A sum of squares for five Pauli strings on two qubits

Each site has a spin ½ with Pauli matrices X, Y, Z, and a string is a product of these. Enclose the lowest eigenvalue E₀ of
  (a) H = X₂ − Z₁X₂ + 3Z₁Z₂ − 2X₁Y₂ + Y₁Y₂
  (b) H = −X₂ + Z₁X₂ + Z₁Z₂ − X₁Y₂ + Y₁Y₂

Bounds are rounded outwards (lower ones down, upper ones up). Unless stated otherwise, percentages come from the rounded numbers as printed.

(a) Giving each term its own lowest eigenvalue, E₀ ≥ −8. The aim is to write the energy as a constant plus squares A†A, whose means cannot be negative. In A†A, two strings with real coefficients leave a cross term only if they commute, and a relative factor i reverses that. Take
  A₁ = 12Z₁X₂ + 2Z₁ + iZ₁Y₂ + 5X₁Z₂ + 10Y₁Z₂
    A₁†A₁ = 274 + 48X₂ − 24Z₂ + 120Y₁Y₂ − 240X₁Y₂
  A₂ = 9Y₁ + 10iX₁Z₂ − 3iY₁Y₂ + 2Y₁X₂
    A₂†A₂ = 194 + 180Z₁Z₂ + 36X₂ − 60Z₁X₂ + 12Z₂
Let W = A₁†A₁ + 2A₂†A₂, and compare it with the energy term by term:
operator | coefficient in W | in 120H
X₂ | 48 + 2·36 = 120 | 120
Z₁X₂ | 2·(−60) = −120 | −120
Z₁Z₂ | 2·180 = 360 | 360
X₁Y₂ | −240 | −240
Y₁Y₂ | 120 | 120
Z₂ | −24 + 2·12 = 0 | 0
1 | 274 + 2·194 = 662 | 0
So 120H = W − 662. As ⟨W⟩ ≥ 0, E₀ ≥ −331/60 ≥ −5.5167.

For an upper bound, take the state (unnormalized, with Z = 1 on ↑):
  (2 − 4i)|↑↓⟩ − 5|↓↑⟩ + |↓↓⟩ on sites 1 and 2, with ⟨X₂⟩ = −5/23, ⟨X₁Y₂⟩ = 20/23, ⟨Y₁Y₂⟩ = −10/23, ⟨Z₁X₂⟩ = 5/23, ⟨Z₁Z₂⟩ = −22/23
This gives ⟨H⟩ = −5/23 − 5/23 + 3·(−22/23) − 2·(20/23) − 10/23 = −126/23 ≤ −5.4782.

Hence −5.5167 ≤ E₀ ≤ −5.4782, a gap of 0.70% of the trial energy's depth below the spectrum's mean (at 0). Numerically (uncertified) E₀ ≈ −5.5030, so the upper bound has 64% of the slack. Of the unrounded lower bound's slack in the ground state, in shares rounded to add up, the squares in turn hold 32%, 68%.

(b) Term by term, E₀ ≥ −5. Take
  A₁ = 3X₁ − 4iY₁Z₂ + 3iX₁Y₂ − X₁X₂
    A₁†A₁ = 35 + 24Z₁Z₂ − 6X₂ + 24Z₁X₂ + 6Z₂
  A₂ = 3Z₁X₂ + Z₁Z₂ − 6Z₁ + 4iX₁Y₂ + 4iY₁Y₂
    A₂†A₂ = 78 − 36X₂ − 12Z₂ + 48Y₁Y₂ − 48X₁Y₂
Let W = 2A₁†A₁ + A₂†A₂:
operator | in W | in 48H
X₂ | 2·(−6) − 36 = −48 | −48
Z₁X₂ | 2·24 = 48 | 48
Z₁Z₂ | 2·24 = 48 | 48
X₁Y₂ | −48 | −48
Y₁Y₂ | 48 | 48
Z₂ | 2·6 − 12 = 0 | 0
1 | 2·35 + 78 = 148 | 0
So 48H = W − 148. Thus E₀ ≥ −37/12 ≥ −3.0834.

For an upper bound, take the state:
  (1 − i)|↑↑⟩ + (−3 + 3i)|↑↓⟩ + 7|↓↑⟩ + 4|↓↓⟩ on sites 1 and 2, with ⟨X₂⟩ = 44/85, ⟨X₁Y₂⟩ = 10/17, ⟨Y₁Y₂⟩ = −10/17, ⟨Z₁X₂⟩ = −4/5, ⟨Z₁Z₂⟩ = −49/85
This gives ⟨H⟩ = −44/85 − 4/5 − 49/85 − 10/17 − 10/17 = −261/85 ≤ −3.0705.

Hence −3.0834 ≤ E₀ ≤ −3.0705, a gap of 0.42% of the trial energy's depth below the spectrum's mean (at 0). Numerically E₀ ≈ −3.0777, so the upper bound has 56% of the slack. The squares hold 13%, 87%.